Band bottom of a hexagonal array of antidots with plane group p31m

A particle in the infinite continuum has H = −∇²/(4π²) + V. The cell is spanned by two unit vectors 120° apart. With centres in fractional coordinates, V = 1 in discs of radius 0.13 centred at (0, 0.7), (0.3, 0.3) and (0.7, 0); V = 2.5 in discs of radius 0.1 centred at (1/3, 2/3) and (2/3, 1/3); and V = 0 elsewhere. Bound its least energy E₀.

Bounds are rounded outwards (lower ones down, upper ones up), and each term in a sum's upper bound is rounded up. Percentage widths come from the printed numbers.

The discs fill f = 3×π×0.13²/(√3/2) ≈ 0.183919 and 2×π×0.1²/(√3/2) ≈ 0.072552 of the cell. So ⟨V⟩ ≈ 0.365299, its variance is σ² ≈ 0.5039, and 0 ≤ E₀ ≤ 0.3653. Wave vectors are listed in the reciprocal basis, so exp(2πi G·r) is periodic for integers G = (h, j), and |G|² = (4/3)[h² + hj + j²]. The ground state is periodic, and every wave but the constant has kinetic energy t = |G|² ≥ 4/3. Temple's bound is ⟨V⟩ − σ²/(4/3 − ⟨V⟩) ≥ −0.156, no better than min V. Capping all those t at 4/3 lowers H to 4/3 + V minus 4/3 times the projector on the constant. So E is a lower bound if 4/3 + V − E is positive, with harmonic mean at least 4/3. At E = 0.18 that mean is 1/(0.183919/(4/3 + 0.82) + 0.072552/(4/3 + 2.32) + 0.743529/(4/3 − 0.18)) ≈ 1.33342.

The Fourier coefficients are V(G) = Σ V f F S, where F = 2J₁(x)/x at x = 2π|G| × radius, and S is the mean of exp(−2πi G·r) over the centres. Let w sum |V(G)|² over a set of equivalent G, so that by Parseval the w total σ². Off the constant, H ≥ t, so by the Schur complement any E below 4/3 with Σ w/(t − E) ≤ ⟨V⟩ − E is a lower bound. Try E = 0.279, with F and w calculated from unrounded values:

G | count | t | x | F | S | w | w/(t − 0.279) ≤
(1, 0) | 6 | 4/3 | 0.94, 0.73 | 0.893, 0.936 | 0.127, −0.5 | 0.02453 | 0.02327
(1, 1) | 6 | 4 | 1.63, 1.26 | 0.702, 0.815 | −0.476 + 0.830i, 1 | 0.1137 | 0.03056
(2, 0) | 6 | 16/3 | 1.89, 1.45 | 0.616, 0.759 | −0.206, −0.5 | 0.05099 | 0.01009
(2, 1) | 12 | 28/3 | 2.50, 1.92 | 0.399, 0.605 | −0.103 + 0.317i, −0.5 | 0.05327 | 0.00589
(3, 0) | 6 | 12 | 2.83, 2.18 | 0.283, 0.514 | 0.873, 1 | 0.1152 | 0.00983
(2, 2) | 6 | 16 | 3.27, 2.51 | 0.143, 0.393 | −0.436 − 0.709i, 1 | 0.0235 | 0.00150
(3, 1) | 12 | 52/3 | 3.40, 2.62 | 0.105, 0.357 | 0.270 − 0.196i, −0.5 | 0.00900 | 0.00053
(4, 0) | 6 | 64/3 | 3.77, 2.90 | 0.013, 0.258 | 0.539, −0.5 | 0.002946 | 0.00014

The remaining 0.1108, or 22% of σ², has t ≥ 76/3 and adds at most 0.00443. The total, 0.08624, is under ⟨V⟩ − E ≥ 0.08629, so E₀ ≥ 0.279, which beats 0.18.

Now keep all waves below t = Λ, and write [g] for a function's matrix in them. Schur's bound subtracts ([V²] − [V]²)/(Λ − E) from [V]. Capping the kinetic energy at Λ replaces [V] by [1/(Λ + V − E)]⁻¹ − Λ + E, since a positive g is at least [1/g]⁻¹. Either way, E is a lower bound if t plus that matrix has no eigenvalue below E.

waves | Λ | Ritz (upper) | Schur | capped | width/(⟨V⟩ − E₀) | time
1 | 4/3 | 0.37 | −0.01 | 0.18 | 307% | 3 ms
7 | 4 | 0.347 | 0.235 | 0.267 | 129% | 4 ms
19 | 28/3 | 0.316 | 0.291 | 0.293 | 37% | 4 ms
73 | 28 | 0.3043 | 0.3013 | 0.3014 | 4.7% | 15 ms
199 | 76 | 0.30361 | 0.30291 | 0.30292 | 1.1% | 0.1 s
595 | 676/3 | 0.30339 | 0.30326 | 0.30326 | 0.21% | 2.1 s

So 0.30326 ≤ E₀ ≤ 0.30339. The table's percentages take ⟨V⟩ − E₀ as 0.061909. From 73 waves on, the width falls about as Λ^−1.5. The Ritz state has kinetic energy 0.051, and 16% and 3.8% of its weight in the two sets of discs, which fill 18% and 7.3%.

Second-order perturbation theory has Σw/t ≈ 0.01840 + 0.02843 + 0.00956 + 0.00571 + 0.00960 + 0.00147 + 0.00052 + 0.00014, plus at most 0.00438. Its energy, in [0.2870, 0.2915], is provably too low.

At other strengths:

V scaled by | ⟨V⟩ | capped, one wave | E₀ from 199 waves
−1 | −0.3653 | −1.3649 | [−0.4621, −0.4604]
0.25 | 0.0913 | 0.0726 | [0.08683, 0.08690]
1 | 0.3653 | 0.1800 | [0.30292, 0.30361]
4 | 1.4612 | 0.2817 | [0.8015, 0.8070]